Classical spins with Kitaev terms on the checkerboard lattice, with J₁, K₁ and J₂

The infinite checkerboard lattice consists of the integer points (x, y) with x + y odd, with metric R² = x² + y². Only symmetries that also keep the grid of points with x and y both even count. Each site has a classical unit vector S in three dimensions, and each pair of class 1 has the energy J₁ S·S′ + K₁ S_γS′_γ and each pair of class 2 has the energy J₂ S·S′. For the separation (x, y) from S to S′, n is the shortest integer vector along (x, y, 0), and γ is the axis on which n vanishes.

class | R² | example | pairs per site
1 | 2 | (1,0) to (0,1) | 2
2 | 4 | (−1,0) to (1,0) | 1

Bound the ground-state energy per site, E₀, for (J₁, K₁, J₂) = (4, −1, 3), (−1, 2, 3), (−3, −5, 2) and (−3, 1, 2).

Lower bounds given as decimals are rounded down. Gaps come from the printed bounds.

The Luttinger–Tisza method relaxes |S| = 1 on every site to ⟨|S|²⟩ = 1 on average. The energy is then a quadratic form in Fourier modes, so E₀ ≥ min λ(k), where λ is the lowest eigenvalue of Λ = ½ Σ M e^(ik·r), summed over the separations r from one sublattice to another, with M the matrix of a bond S·MS′. Here k·r = ux + vy, and the sublattices are those of (0,1) and (1,0). The nonzero upper entries are
Λ(1x,1x) = Λ(1y,1y) = Λ(1z,1z) = J₂ cos 2v
Λ(1x,2x) = Λ(1y,2y) = 2J₁ cos u cos v
Λ(1z,2z) = 2J₁ cos u cos v + 2K₁ cos u cos v
Λ(2x,2x) = Λ(2y,2y) = Λ(2z,2z) = J₂ cos 2u

Symmetric points of the zone, with some exact eigenvalues, are:
k₁ = (0°, 0°): J₂ − 2J₁ − 2K₁, J₂ − 2J₁ (×2), 2J₁ + J₂ (×2), 2J₁ + 2K₁ + J₂
k₂ = (90°, 0°): −J₂ (×3), J₂ (×3)
k₃ = (90°, 90°): −J₂ (×6)

For (4, −1, 3), the largest singular value of M is 4 in class 1 and 3 in class 2, so term by term E₀ ≥ −2·4 − 3 = −11.
In floating point, λ = −5, −3, −3 at the symmetric points. The least found is −5, at k₁. A grid of N steps along each reciprocal period misses at most B(2π/N)²/8, where B sums bounds on Λ's second derivatives in those phases. With B = 10, the grids N = 8, 64, 8192 (refined only where needed, in interval arithmetic) each have the least λ = −5, and so prove E₀ ≥ −5.78, −5.013, −5.0001.
Collinear spins with periods (2,0), (0,2), pointing along [0,−1,0] at (1,0); [0,1,0] at (0,1), have energies per site, coupling by coupling, of (−8, 0, 3) and E = −5. So −5.0001 ≤ E₀ ≤ −5. Relative to the size of the upper bound, the gaps were 120% (terms) and 0.0020% (Luttinger–Tisza, all from the grid and rounding).

For (−1, 2, 3), the largest singular value of M is 1 in class 1 and 3 in class 2, so term by term E₀ ≥ −2·1 − 3 = −5.
Here λ = 1, −3, −3 at the symmetric points. The least found is −3, at k₂ and k₃. With B = 7, the grids N = 8, 64, 8192 each have the least λ = −3, and so prove E₀ ≥ −3.54, −3.0085, −3.0001, in 6 s.
Coplanar spins with periods (2,2), (2,−2), pointing along [0,1,0] at (1,0); [0,0,1] at (0,1); [0,−1,0] at (3,0); [0,0,−1] at (2,1), have energies (0, 0, −3) and E = −3. So −3.0001 ≤ E₀ ≤ −3. The gaps were 67% (terms) and 0.0033% (Luttinger–Tisza, all from the grid and rounding).

For (−3, −5, 2), the largest singular value of M is 8 in class 1 and 2 in class 2, so term by term E₀ ≥ −2·8 − 2 = −18.
Here λ = −14, −2, −2 at the symmetric points. The least found is −14, at k₁. With B = 12, the grids N = 8, 64, 8192 each have the least λ = −14, and so prove E₀ ≥ −14.93, −14.015, −14.0001.
Parallel spins along (0,0,−1) have energies (−6, −10, 2) and E = −14. So −14.0001 ≤ E₀ ≤ −14. The gaps were 29% (terms) and 0.00071% (Luttinger–Tisza, all from the grid and rounding).

For (−3, 1, 2), the largest singular value of M is 3 in class 1 and 2 in class 2, so term by term E₀ ≥ −2·3 − 2 = −8.
Here λ = −4, −2, −2 at the symmetric points. The least found is −4, at k₁. With B = 7, the grids N = 8, 64, 8192 each have the least λ = −4, and so prove E₀ ≥ −4.54, −4.0085, −4.0001.
Parallel spins along (1,0,0) have energies (−6, 0, 2) and E = −4. So −4.0001 ≤ E₀ ≤ −4. The gaps were 100% (terms) and 0.0025% (Luttinger–Tisza, all from the grid and rounding).